Closed-walk bounds for the Kitaev model on a modulated honeycomb lattice, K = (2, 3, 1)

Spins 1/2, with their three Pauli matrices Γ, sit on an infinite honeycomb lattice with a periodic pattern of couplings. Its 2D cell has eight sites (A1 to A6, B1, B2), and B1(−1,1) is B1 shifted by (−1,1) cells. Each cell's twelve bonds form three symmetry classes:
class 1, K₁ = 2: A1–A3, A2–A4, A5–A6 (making dimers)
class 2, K₂ = 3: A1–A2, A3–A6, A4–A5 (making dimers)
class 3, K₃ = 1: A1–B2, A2–B1, A3–B1(−1,1), A4–B2(0,−1), A5–B1(−1,0), A6–B2(−1,0) (making three-arm stars)
A site uses a different Γ for each of its bonds in H = Σ K ΓᵢΓⱼ. Bound the ground-state energy per site, e, without assuming a flux sector.

Bounds are rounded outwards (lower ones down, upper ones up), and any percentage after “over” down. Gaps come from the printed bounds.

Kitaev's mapping turns H into free Majorana fermions with conserved bond signs uᵢⱼ = −uⱼᵢ = ±1. For the best signs, e = −⟨|ε|⟩/2, averaged over the eigenvalues ε of Mᵢⱼ = iKuᵢⱼ. Row sums show |ε| ≤ 6. The moments μₙ = ⟨εⁿ⟩ count closed walks, and odd loops cancel against their reverses. Let w₁, w₂, w₃, w₄, w₅ be the mean product of iu around these loops, from −1 (π flux) to 1:
w₁: A1–A2–A4–A5–A6–A3, one hexagon a cell
w₂: A1–A2–B1–A5(1,0)–A6(1,0)–B2, three hexagons a cell
w₃: A1–A2–A4–A5–A6–A3–B1(−1,1)–A5(0,1)–A4(0,1)–B2, three decagons a cell
w₄: A1–A3–A6–A5–A4–A2–B1–A5(1,0)–A6(1,0)–B2, three decagons a cell
w₅: A1–A2–B1–A5(1,0)–A6(1,0)–B2–A4(0,1)–A5(0,1)–B1(−1,1)–A3, six decagons a cell
With ΣK² = 14 at A1 and 3 at B1,
  μ₂ = 45/4
  μ₄ = 897/4
  μ₆ = 10113/2 + 324w₁ + 27w₂
  μ₈ = 482145/4 + 19440w₁ + 1620w₂
  μ₁₀ = 11864085/4 + 792180w₁ + 70155w₂ + 2430w₃ + 1080w₄ + 540w₅

Cauchy–Schwarz gives e ≥ −√μ₂/2 ≥ −1.6771. An even polynomial that touches t = |ε| from above at 2 and 5 uses more:
  5900 + 2211t² − 68t⁴ + t⁶ − 6860t = (t − 2)²(t − 5)²(59 + 14t + t²) ≥ 0.
Averaging gives 6860⟨|ε|⟩ ≤ 82325/4 + 324w₁ + 27w₂, which is at most 83729/4, at w₁ = 1 and w₂ = 1. So e ≥ −83729/54880 > −1.5257.

For a trial sector, take u = 1 along each bond as listed, but −1 on A5–A6, repeated in every cell. Then w₁ = 1, w₂ = 1, w₃ = 1, w₄ = 1 and w₅ = 1, and this sector has μ₄ = 897/4 and μ₆ = 10815/2. Hölder's inequality gives e ≤ −√(μ₂³/μ₄)/2 ≤ −1.2598, and polynomials under |ε| of degree 8, 12, 16 and 60 give −1.4061, −1.4146, −1.4252 and −1.4563. An uncertified band sum is −1.4567.

Any even polynomial above |ε| on [0, 6] bounds e from below once every loop is given its worst flux. A linear program picks one of each degree, and Sturm's theorem checks it. The last two columns describe the uncertified optimum, and like the gap they use the loop relations.
degree | loop types | e ≥ | with loop relations | relative gap to −1.4563 | touches at t | w₁, w₂, w₃, w₄
2 | 0 | −1.6771 | −1.6771 | 15% | 3.4 | –
4 | 0 | −1.5780 | −1.5780 | 8.4% | 2.7, 6.0 | –
6 | 2 | −1.5255 | −1.5255 | 4.8% | 2.1, 5.0 | 1, 1
8 | 2 | −1.5136 | −1.5136 | 3.9% | 1.9, 4.6, 6.0 | 1, 1
10 | 5 | −1.4779 | −1.4775 | 1.5% | 1.0, 3.2, 5.2 | 0.92, 1, 0.92, 0.92
12 | 7 | −1.4692 | −1.4684 | 0.83% | 0.8, 3.1, 5.2, 6.0 | 0.93, 1, 0.93, 0.93
14 | 22 | −1.4647 | −1.4625 | 0.43% | 0.6, 3.0, 4.9, 5.3 | 1, 1, 1, 1
16 | 37 | −1.4642 | −1.4610 | 0.32% | 0.6, 2.9, 4.6, 5.3, 6.0 | 1, 1, 1, 1
18 | 111 | −1.4638 | −1.4584 | 0.14% | 0.6, 2.8, 3.3, 5.1, 5.4 | 1, 1, 1, 1
Loops of types 1 and 2 merge into one of type 4, whose sign is their product. That relation requires w₁ + w₂ − w₄ ≤ 1. Without the relations, the optimum at degree 14 has w₁ = 1, w₂ = 1 and w₄ = −1, which makes the left side 3.

The best lower bound is the table's entry for degree 18 with loop relations, from a separate polynomial that isn't printed. So −1.4584 ≤ e ≤ −1.4563. At degree 18 with the loop relations, w₁ ≤ 0.8 would force e ≥ −1.4562, so over 90% of those hexagons have zero flux; and w₂ ≤ 0.77 would force e ≥ −1.4562, so over 88% of those hexagons have zero flux; and w₃ ≤ 0.76 would force e ≥ −1.4561, so over 88% of those decagons have zero flux. Only w₁, w₂ and w₃ were tested in this way.